Effective mass along ∇y from the ground state's density, in a base-centred orthorhombic lattice with space group Cmc2₁

In the infinite continuum, H = −∇² + (∇²√ρ)/√ρ has ground state √ρ, where

ρ = 1 + 0.25 C₁ + 0.35 C₂ − 0.5 C₃
C₁ = sin 2z
C₂ = cos x cos y
C₃ = cos x sin y sin z

The coordinates are the phases of the reciprocal basis vectors, in which ∇² = ∂x² + 1.5∂y² + 0.5∂z². For small k along ∇y the lowest band is φ|k|². Bound φ = m/m*, which is also a mean-field condensate's superfluid fraction at this density.

Bounds are rounded outwards (lower ones down, upper ones up). Percentages come from the printed numbers.

For periodic u, the state √ρ exp(iκ(y + u)) has energy κ²J, where J = ⟨ρ|∇(y + u)|²⟩ is a mean over the cell. The best u is exact to order κ², so φ = min J/1.5. Subdividing the cell proves 0.22 ≤ ρ ≤ 1.78, so φ ≥ 0.22. By Cauchy–Schwarz, any conserved current also gives a lower bound. A uniform one gives φ ≥ 1/⟨1/ρ⟩ ≥ 0.88, and straight streamlines (Leggett) the mean of each line's harmonic mean, φ ≥ 0.93. At fixed y, ρ averages to 1, so no u(y) improves on φ ≤ 1.

Any u has a residual r = ∇·ρ∇(y + u), and correcting it would lower J by exactly ⟨r (−∇·ρ∇)⁻¹ r⟩. Replacing ρ there by its extremes puts the minimum between J − R/0.22 and J − R/1.78, where R = ⟨r (−∇²)⁻¹ r⟩. These 13 waves are needed, with −∇²f = tf:

wave | t | mean square
f₁ = cos x sin y | 2.5 | 1/4
f₂ = cos x cos y sin z | 3 | 1/8
f₃ = sin z | 0.5 | 1/2
f₄ = cos x cos y cos z | 3 | 1/8
f₅ = cos 2x sin z | 4.5 | 1/4
f₆ = cos x sin y sin 2z | 4.5 | 1/8
f₇ = sin 2y | 6 | 1/2
f₈ = cos 2y sin z | 6.5 | 1/4
f₉ = cos x cos y cos 3z | 7 | 1/8
f₁₀ = sin 2y cos 2z | 8 | 1/4
f₁₁ = cos 2x sin 2y | 10 | 1/4
f₁₂ = cos 2x cos 2y sin z | 10.5 | 1/8
f₁₃ = cos 2x sin 2y cos 2z | 12 | 1/8

∇y·∇C₁ = 0, ∇y·∇C₂ = −1.5 f₁ and ∇y·∇C₃ = 1.5 f₂. So u = 0 has r = −0.525 f₁ − 0.75 f₂ and R = 0.525²×(1/4)/2.5 + 0.75²×(1/8)/3 ≈ 0.05100, giving 0.845 ≤ φ ≤ 0.981, which gains nothing from below. Next vary u in f₁ and f₂.

−∇·(C₁∇f₁) = (5/2) f₆
−∇·(C₂∇f₁) = (3/4) f₇ + (5/4) f₁₁
−∇·(C₃∇f₁) = (1/2) f₅ − (3/4) f₈ − (5/4) f₁₂
−∇·(C₁∇f₂) = f₄ − 2 f₉
−∇·(C₂∇f₂) = (1/8) f₃ + (5/8) f₅ + (7/8) f₈ + (11/8) f₁₂
−∇·(C₃∇f₂) = (3/8) f₇ − (1/2) f₁₀ + (5/8) f₁₁ − (3/4) f₁₃

With coefficients c₁ and c₂, J = 1.5 + 0.2625 c₁ + 0.1875 c₂ + 0.625 c₁² + 0.375 c₂². Near its minimum, u = −0.21 f₁ − 0.25 f₂ has J ≈ 1.44900 and
r = 0.0109375 f₃ + 0.0625 f₄ + 0.0021875 f₅ + 0.13125 f₆ + 0.00825 f₇ + 0.1553125 f₈ − 0.125 f₉ + 0.0625 f₁₀ + 0.01375 f₁₁ + 0.2515625 f₁₂ + 0.09375 f₁₃.
Then R ≈ 0.00295 (its largest parts being 31% from f₈, 26% from f₁₂ and 16% from f₆), so 0.9570 ≤ φ ≤ 0.9649. The best u has the symmetry of ∇y·∇ρ, and all such waves up to a cutoff give:

symmetrized waves in u | J/1.5 ≤ | φ ≥ | φ ≤ | width/(1 − φ) | time
5 with t ≤ 3 | 0.9659 | 0.9576 | 0.9648 | 20% | 1 ms
11 with t ≤ 4.5 | 0.9655 | 0.9585 | 0.9647 | 17% | 1 ms
28 with t ≤ 10.5 | 0.96388 | 0.96296 | 0.96377 | 2.2% | 6 ms
65 with t ≤ 20.5 | 0.96366 | 0.96351 | 0.96364 | 0.36% | 2 ms
144 with t ≤ 35 | 0.963616 | 0.963603 | 0.963615 | 0.033% | 7 ms
319 with t ≤ 62 | 0.96361194 | 0.96361135 | 0.96361187 | 0.0014% | 15 ms

So 1.03776222 ≤ m*/m ≤ 1.03776279. Second order in ρ − 1 gives 1 − 0.05100/1.5, which is provably too high, by about 6.6% of 1 − φ. Along ∇x, φ lies in [0.9760, 0.9761], so that direction is lighter. Along ∇z, φ lies in [0.9614, 0.9615], so that direction is heavier.

Changing the modulation gives:

ρ | second order | certified φ
1 + 0.125 C₁ + 0.175 C₂ − 0.25 C₃ | 0.9915 | [0.9913, 0.9914]
1 + 0.35 C₂ − 0.5 C₃ | 0.9660 | [0.9644, 0.9645]
1 + 0.25 C₁ − 0.5 C₃ | 0.9844 | [0.9836, 0.9837]
1 + 0.25 C₁ + 0.35 C₂ | 0.9816 | [0.9809, 0.9810]